Anticommuting sets for a compass model in a field on an infinite chain of corner-sharing tetrahedra

Each site has a spin ½ with Pauli matrices X, Y, Z, and a string is a product of these. H is the sum of h over all shifts of the site numbers by multiples of 3. Enclose the ground-state energy per cell, e₀, for
  (a) h = −Z₁Z₂ − Z₁Z₃ − Y₁Y₄ − 3Y₂Y₃ − X₂X₄ − 3X₃X₄ − X₁ − 2X₂ − 2X₃
  (b) h = −3Y₁Y₂ − 3X₁X₃ − 2Z₁Z₄ − 2Z₂Z₃ − 2Y₂Y₄ − 2X₃X₄ − X₁ − X₂ − X₃

Bounds are rounded outwards (lower ones down, upper ones up). Percentages come from the rounded numbers as printed.

(a) Giving each term its own lowest eigenvalue, e₀ ≥ −15. After averaging the state over shifts, a string and its shifts have the same mean. These terms anticommute:
  Z₁Z₂ with Y₁Y₄, Y₂Y₃, X₂X₄, X₁, X₂
  Z₁Z₃ with Y₁Y₄, Y₂Y₃, X₃X₄, X₁, X₃
  Y₁Y₄ with X₂X₄, X₃X₄, X₁, Z₄Z₅, Z₄Z₆, X₄
  Y₂Y₃ with X₂X₄, X₃X₄, X₂, X₃
  X₂X₄ with Z₄Z₅, Z₄Z₆, Y₄Y₇
  X₃X₄ with Z₄Z₅, Z₄Z₆, Y₄Y₇
A sum Σ aP of mutually anticommuting strings squares to Σ a², so it is at least −√(Σ a²). Splitting the terms into such groups,
  −2X₂ − Z₁Z₂ ≥ −√(4 + 1) = −√5
  −Z₁Z₃ − 3Y₂Y₃ − 3X₃X₄ ≥ −√(1 + 9 + 9) = −√19
  −X₂X₄ − Y₁Y₄ ≥ −√(1 + 1) = −√2
  −X₁ − 2X₃ ≥ −3 (term by term)
and e₀ ≥ −3 − √2 − √5 − √19 ≥ −11.0092.

Putting a = ⟨P⟩ gives Σ⟨P⟩² ≤ 1 on any such set. These inequalities can be added with weights, even where the sets overlap. The weighted sets
  4 × {Z₁Z₂, Y₂Y₃, X₂}
  4 × {Z₁Z₃, Y₂Y₃, X₃}
  5 × {Z₁Z₃, Y₂Y₃, X₃X₄}
  2 × {Z₁Z₂, Y₁Y₄, X₁}
  2 × {Z₁Z₂, Y₁Y₄, X₂X₄}
  1 × {Y₁Y₄, X₃X₄, Z₄Z₅}
add up to 9⟨Z₁Z₂⟩² + 9⟨Z₁Z₃⟩² + 5⟨Y₁Y₄⟩² + 13⟨Y₂Y₃⟩² + 2⟨X₂X₄⟩² + 6⟨X₃X₄⟩² + 2⟨X₁⟩² + 4⟨X₂⟩² + 4⟨X₃⟩² ≤ 18. By Cauchy–Schwarz, with each squared coupling divided by its coefficient in that sum,
  ⟨h⟩² ≤ 18·(1/9 + 1/9 + 1/5 + 9/13 + 1/2 + 9/6 + 1/2 + 4/4 + 4/4) = 6569/65,
so e₀ ≥ −10.0530.

For an upper bound, take these blocks side by side (unnormalized, with Z = 1 on ↑), repeated every three sites:
  |↑⟩ + |↓⟩ on site 1, with ⟨X₁⟩ = 1, ⟨Y₁⟩ = ⟨Z₁⟩ = 0
  2|↑↑⟩ + 3|↑↓⟩ + 3|↓↑⟩ + 2|↓↓⟩ on sites 2 and 3, with ⟨X₂⟩ = ⟨X₃⟩ = 12/13, ⟨Z₂⟩ = ⟨Z₃⟩ = 0, ⟨Y₂Y₃⟩ = 5/13
A term's mean is the product of its parts' means in the blocks. This gives ⟨h⟩ = −3·(5/13) − 12/13 − 3·(12/13) − 1 − 2·(12/13) − 2·(12/13) = −124/13 ≤ −9.5384.

Hence −10.0530 ≤ e₀ ≤ −9.5384, a gap of 5.4% of the trial energy's depth below the spectrum's mean (at 0). A ring of 12 sites gives −9.689 (uncertified).

(b) Term by term, e₀ ≥ −17. These terms anticommute:
  Y₁Y₂ with X₁X₃, Z₁Z₄, Z₂Z₃, X₁, X₂
  X₁X₃ with Z₁Z₄, Z₂Z₃
  Z₁Z₄ with Y₂Y₄, X₃X₄, X₁, Y₄Y₅, X₄X₆, X₄
  Z₂Z₃ with Y₂Y₄, X₃X₄, X₂, X₃
  Y₂Y₄ with X₃X₄, X₂, X₄X₆, Z₄Z₇, X₄
  X₃X₄ with Y₄Y₅, Z₄Z₇
Grouping the terms,
  −3Y₁Y₂ − 3X₁X₃ − 2Z₂Z₃ ≥ −√(9 + 9 + 4) = −√22
  −2X₃X₄ − 2Z₁Z₄ − 2Y₂Y₄ ≥ −√(4 + 4 + 4) = −2√3
  −X₁ − X₂ − X₃ ≥ −3 (term by term)
and e₀ ≥ −3 − 2√3 − √22 ≥ −11.1546.

The weighted sets
  2 × {Y₁Y₂, X₁X₃, Z₂Z₃}
  1 × {Y₁Y₂, Z₂Z₃, X₂}
  1 × {Z₂Z₃, X₃}
  1 × {Y₁Y₂, X₁X₃, Z₁Z₄}
  1 × {Z₁Z₄, Y₂Y₄, X₄}
  2 × {Z₁Z₄, Y₂Y₄, X₃X₄}
add up to 4⟨Y₁Y₂⟩² + 3⟨X₁X₃⟩² + 4⟨Z₁Z₄⟩² + 4⟨Z₂Z₃⟩² + 3⟨Y₂Y₄⟩² + 2⟨X₃X₄⟩² + ⟨X₁⟩² + ⟨X₂⟩² + ⟨X₃⟩² ≤ 8. By Cauchy–Schwarz,
  ⟨h⟩² ≤ 8·(9/4 + 9/3 + 4/4 + 4/4 + 4/3 + 4/2 + 1 + 1 + 1) = 326/3,
so e₀ ≥ −10.4244.

For an upper bound, start from the uniform mixture with X₁ = X₂ = X₁X₃ = 1, repeated every three sites. With c = cos θ and s = sin θ, U = exp(iθG/2) has U†PU = cP + i·sPG if P anticommutes with G. Apply U, with all its repeats, in turn for
  G = Z₁Y₂, c₁ = 12/13, s₁ = −5/13
  G = Z₂Y₄, c₂ = 24/25, s₂ = −7/25
  G = Y₂Z₃, c₃ = 24/25, s₃ = 7/25
Only products of the fixed strings have nonzero means in the starting state, so ⟨Y₁Y₂⟩ = −s₁c₂ = 24/65, ⟨X₁X₃⟩ = ⟨X₃X₄⟩ = ⟨X₂⟩ = c₁c₂c₃ = 6912/8125, ⟨Z₁Z₄⟩ = c₁s₁c₂s₂ = 2016/21125, ⟨Z₂Z₃⟩ = c₁c₂s₃ = 2016/8125, ⟨Y₂Y₄⟩ = −c₁s₂ = 84/325, ⟨X₁⟩ = c₁c₂ = 288/325, ⟨X₃⟩ = c₃ = 24/25. This gives ⟨h⟩ = −3·(24/65) − 3·(6912/8125) − 2·(2016/21125) − 2·(2016/8125) − 2·(84/325) − 2·(6912/8125) − 288/325 − 6912/8125 − 24/25 ≤ −9.2621.

Hence −10.4244 ≤ e₀ ≤ −9.2621, a gap of 13% of the trial energy's depth below the spectrum's mean (at 0). A ring of 12 sites gives −9.472.